Quantum bond vibrations in a C₂₂H₁₆²⁻ skeleton with one five-membered ring, one seven-membered ring and two eight-membered rings

In a Su–Schrieffer–Heeger model without Coulomb terms, 24 π electrons in all, each of spin ½, move on 22 carbon atoms, bonded along 1–2–3–4–5–6–7–8–9–10–1, 2–8, 6–16–15–14–13–12–11–7, 13–22–21–20–19–18–17–14. The one-electron matrix h has −t on each of the 25 bonds, and each t is the coordinate of its own untruncated oscillator, with the potential (t − 1)²/κ and the quantum ω. In units of an unstrained bond's hopping, κ = 0.8 and ω = 0.2. Enclose the ground energy E, counted from the free oscillators' zero-point energy.

Bounds are rounded outwards (lower ones down, upper ones up), and both terms of a bond's energy are rounded so as to lower it. The tables' gaps come from the printed numbers.

At t = 1, det(x + h) = x²² − 25x²⁰ + 266x¹⁸ − 2x¹⁷ − 1577x¹⁶ + 34x¹⁵ + 5724x¹⁴ − 234x¹³ − 13144x¹² + 842x¹¹ + 19023x¹⁰ − 1696x⁹ − 16711x⁸ + 1882x⁷ + 8203x⁶ − 1036x⁵ − 1922x⁴ + 214x³ + 164x² − 14x − 1. The occupied Hückel levels are −2.435, −2.217, −1.881, −1.668, −1.590, −1.482, −1.249, −0.855, −0.714, −0.420, −0.135, 0.047, which before rounding give −29.197. A Lewis structure that doubles 1–10, 2–3, 4–5, 6–7, 8–9, 11–12, 13–22, 14–17, 15–16, 18–19, at t = 1.8, gives E ≤ −10·2.8 = −28.

At any geometry the electrons' energy is at least −tr|X| + 2μ, with X = h − μ, and tr|X| ≤ tr(A + XA⁻¹X)/2 for every matrix A > 0. That is quadratic in the t's, so H lies above a set of softened harmonic oscillators. For μ = 0 and a diagonal A, each atom adds −A/2. A bond gains −ct², with c the mean of 1/A on its two atoms, and its ground energy is −c/(1 − κc) + (ω/2)(√(1 − κc) − 1).
A = 2.3, as in McClelland's bound, gives E ≥ −22·1.15 − 25(0.6667 + 0.0193) = −42.45. Better, take A = 2.2 on the 16 atoms with two bonds and 2.6 on the six atoms with three bonds:
eleven bonds of type 2–2: c = 5/11, 1 − κc = 7/11, energy −0.7143 − 0.0203
ten bonds of type 2–3: c = 60/143, 1 − κc = 95/143, energy −0.6316 − 0.0185
four bonds of type 3–3: c = 5/13, 1 − κc = 9/13, energy −0.5556 − 0.0168
So E ≥ −(16·2.2 + 6·2.6)/2 − 11·0.7346 − 10·0.6501 − 4·0.5724 = −42.2712.

From above, relaxing the bonds to t = 1 + κp, with p the bond order, moves the levels to −3.51, −3.21, −2.77, −2.50, −2.36, −2.19, −1.90, −1.25, −1.08, −0.68, −0.20, 0.01, at an elastic cost of 7.052. From the unrounded levels, that determinant gives E ≤ −36.185, and mixing in states with one phonon and one electron–hole pair gives E ≤ −36.378 (50 ms). The unrounded levels' HOMO–LUMO gap goes from 0.362 to 0.639. The tables give upper minus lower bound relative to the upper bound's gain over Hückel, here 7.181. The choice A = |X|, with μ at the Fermi level, makes the inequality exact at one geometry. At the relaxed one its diagonal is 1.95, 2.26, 1.87, 2.00, 1.85, 2.23, 2.15, 2.23, 1.96, 2.02, 1.91, 1.89, 2.19, 2.14, 1.94, 1.87, 1.91, 1.90, 1.94, 1.90, 1.94, 1.88. The first two rows are worked above, and the last bound is a separate certificate with a full matrix A.
A | E ≥ | gap
a number | −42.45 | 85%
by number of bonds | −42.2712 | 82%
|X| with every t ≈ 1.47 | no bound: the oscillators are unstable | undefined
|X| at the relaxed geometry | no bound: the oscillators are unstable | undefined
optimized (40 ms) | −37.182 | 11%

The optimized A leaves frequencies of 0.39 to 0.83 times ω. Against the determinant it loses 0.997, 11% of that in the potential's minimum and 89% in zero-point energy, while the phonon admixture gains 0.193. Uncertified:
bonds | Hückel p | relaxed t | mean t in the lower bound
1–2 | 0.59 | 1.48 | 1.47
1–10 | 0.65 | 1.52 | 1.52
2–3 | 0.53 | 1.39 | 1.39
2–8 | 0.46 | 1.38 | 1.37
3–4 | 0.70 | 1.60 | 1.56
4–5 | 0.61 | 1.44 | 1.46
5–6 | 0.62 | 1.55 | 1.49
6–7 | 0.45 | 1.32 | 1.34
6–16 | 0.50 | 1.37 | 1.38
7–8 | 0.49 | 1.37 | 1.35
7–11 | 0.59 | 1.53 | 1.47
8–9 | 0.59 | 1.49 | 1.48
9–10 | 0.65 | 1.52 | 1.51
11–12 | 0.65 | 1.46 | 1.50
12–13 | 0.60 | 1.54 | 1.46
13–14 | 0.42 | 1.32 | 1.32
13–22 | 0.51 | 1.35 | 1.40
14–15 | 0.55 | 1.43 | 1.42
14–17 | 0.55 | 1.44 | 1.43
15–16 | 0.71 | 1.59 | 1.57
17–18 | 0.67 | 1.56 | 1.53
18–19 | 0.57 | 1.41 | 1.44
19–20 | 0.68 | 1.59 | 1.53
20–21 | 0.56 | 1.38 | 1.43
21–22 | 0.70 | 1.62 | 1.55

one change | range of relaxed t | E ≥, relaxed A | E ≥, optimized A | E ≤ | gap
ω = 0.03 | as above | unstable | −36.363 | −36.218 | 2.1%
ω = 0.3 | as above | unstable | −37.608 | −36.456 | 16%
ω = 0.5 | as above | unstable | −38.396 | −36.591 | 24%
ω = 1 | as above | unstable | −40.147 | −36.852 | 43%
κ = 0.1 | 1.04 to 1.07 | −30.231 | −30.225 | −30.100 | 14%
κ = 0.2 | 1.08 to 1.14 | −31.258 | −31.240 | −31.000 | 13%
κ = 0.3 | 1.12 to 1.22 | −32.280 | −32.244 | −31.898 | 13%
κ = 1.2 | 1.41 to 2.01 | unstable | −41.101 | −39.982 | 10%
κ = 1.5 | 1.45 to 2.32 | unstable | −44.054 | −42.720 | 9.9%